Sturmian bounds for He₂H₆⁹⁺ as a piece of the triangular lattice

Nuclei 1–8, of charges 1, 2, 1, 1, 1, 1, 2, 1, are fixed in the xy plane at (0,0), (2,0), (3,1), (4,0), (4,2), (5,1), (6,2) and (8,2), with x in units of 0.25 and y in units of 0.25√3. An electron in ℝ³, at distances r₁, …, r₈ from them, has H = −½Δ − 1/r₁ − 2/r₂ − 1/r₃ − 1/r₄ − 1/r₅ − 1/r₆ − 2/r₇ − 1/r₈ in atomic units. We enclose its ground energy E.

Bounds are rounded outwards (lower ones down, upper ones up), and the ratios Mv/v up for E's lower bound and down for its upper one. Gaps and percentages of −E come from the printed bounds.

The point group C₂h makes the sites within {1,8}, {2,7}, {3,6} and {4,5} equivalent. The table gives the distances Rᵢⱼ, the potential of the other charges Zⱼ, and ⟨H⟩ (rounded up) in each nucleus's own 1s orbital. Distances, overlaps and matrices are shown rounded, but used unrounded.
site | to 1 | to 2 | to 3 | to 4 | to 5 | to 6 | to 7 | to 8 | Σ Zⱼ/Rᵢⱼ | 1s energy
1 | 0 | 0.5 | 0.866 | 1 | 1.32 | 1.32 | 1.73 | 2.18 | 9.28 | −6.55
2 | 0.5 | 0 | 0.5 | 0.5 | 1 | 0.866 | 1.32 | 1.73 | 10.2 | −10.4
3 | 0.866 | 0.5 | 0 | 0.5 | 0.5 | 0.5 | 0.866 | 1.32 | 14.2 | −7.93
4 | 1 | 0.5 | 0.5 | 0 | 0.866 | 0.5 | 1 | 1.32 | 12.9 | −7.67
Site 2 gives E ≤ −10.4, and merging all 10 units of charge gives E ≥ −50.

In the inner product of −½Δ + k²/2, k/rᵢ = Σₙ Pᵢₙ/n, where Pᵢₙ projects on the n² Sturmians of shell n about site i (hydrogen orbitals, all with exponent k). So H ≥ −k²/2 exactly when K = Σ ZᵢPᵢₙ/n is at most k (Birman–Schwinger). Past shell N, replacing 1/n by 1/(N+1) raises K and gives a lower bound on E, while replacing it by 0 gives an upper bound. As Σₙ Pᵢₙ = 1, either leaves a finite matrix.

For N = 1, K ≤ 5 + ½Σ ZᵢPᵢ₁, and that sum's nonzero eigenvalues are those of Mᵢⱼ = S(Rᵢⱼ)Zⱼ, with the overlap S(R) = (1+kR)e^(−kR). For a positive v, the top one lies between the least and greatest (Mv)ᵢ/vᵢ (Collatz–Wielandt). At k = 6.2, S(0.5) = 0.185, S(0.866) = 0.030, S(1) = 0.015, S(1.32) = 0.0025 and the rest are under 0.0005. Here are M, with its columns summed over equivalent sites, and a v:
M | 1,8 | 2,7 | 3,6 | 4,5 | v | Mv/v
1 | 1.000 | 0.370 | 0.032 | 0.017 | 1 | 2.209
2 | 0.185 | 2.005 | 0.214 | 0.199 | 3 | 2.343
3 | 0.032 | 0.429 | 1.185 | 0.369 | 2 | 2.214
4 | 0.017 | 0.399 | 0.369 | 1.030 | 2 | 2.006
So K ≤ 5 + 2.343/2 ≤ 6.2, and E ≥ −19.22.
For the upper bound, K ≥ Σ ZᵢPᵢ₁. At k = 3.55, S(0.5) = 0.470, S(0.866) = 0.188, S(1) = 0.131, S(1.32) = 0.052, S(1.73) = 0.015 and S(2.18) = 0.0038. Here are M, with its columns summed over equivalent sites, and a v:
M | 1,8 | 2,7 | 3,6 | 4,5 | v | Mv/v
1 | 1.004 | 0.971 | 0.240 | 0.183 | 5 | 4.082
2 | 0.486 | 2.104 | 0.659 | 0.601 | 11 | 3.589
3 | 0.240 | 1.317 | 1.470 | 0.941 | 12 | 3.561
4 | 0.183 | 1.202 | 0.941 | 1.188 | 10 | 3.730
So K reaches 3.561 ≥ 3.55, and E ≤ −6.30125.

More shells, with k tuned, give these bounds in interval arithmetic. Only functions invariant under C₂h are needed, as the ground state is positive.
N | functions | tail 10/(N+1) | lower | upper | gap/(−E) | time
1 | 4 | 5 | −18.9 | −6.4 | 97% | 50 ms
2 | 16 | 10/3 | −14.3 | −9.6 | 36% | 40 ms
3 | 40 | 5/2 | −13.4 | −11.6 | 14% | 40 ms
4 | 80 | 2 | −13.08 | −12.44 | 4.9% | 30 ms
6 | 224 | 10/7 | −12.98 | −12.86 | 0.93% | 70 ms
8 | 480 | 10/9 | −12.962 | −12.921 | 0.32% | 0.2 s
12 | 1456 | 10/13 | −12.954 | −12.942 | 0.093% | 2.4 s
13 | 1820 | 5/7 | −12.9525 | −12.9437 | 0.068% | 3.5 s
From N = 8 to 13 the gap falls like N^−3.2. The upper bound passes site 2's −10.4 by N = 3. An uncertified Ritz calculation in 398 Gaussians gives −12.9490.

A cut only misprices the weight beyond it. Here, uncertified, are the N = 13 trial state's weights ⟨Pᵢₙ⟩ in percent, the Gaussians' ⟨1/rᵢ⟩ = −∂E/∂Zᵢ, and the same derivative of the N = 2 lower bound.
site | n=1 | 2 | 3 | 4 | 5 | n>5 | ⟨1/rᵢ⟩ | at N=2
1 | 2.8 | 13.4 | 26.8 | 26.6 | 16.4 | 14.0 | 1.00 | 1.50
2 | 22.2 | 29.3 | 26.0 | 13.7 | 4.9 | 3.9 | 1.67 | 2.26
3 | 40.3 | 40.7 | 14.4 | 2.5 | 1.0 | 1.1 | 2.19 | 2.33
4 | 26.1 | 42.9 | 21.7 | 6.2 | 1.4 | 1.7 | 1.87 | 2.08
So ⟨−½Δ⟩ ≈ −12.95 + 2×1.00 + 4×1.67 + 2×2.19 + 2×1.87 ≈ 3.9. Cutting only some sites from 8 shells to 2 drops the lower bound from −12.97 to −13.46 for {1,8} (3.8% of −E), −13.36 for {2,7} (3.0%), −13.05 for {4,5} (0.62%) and −13.01 for {3,6} (0.31%).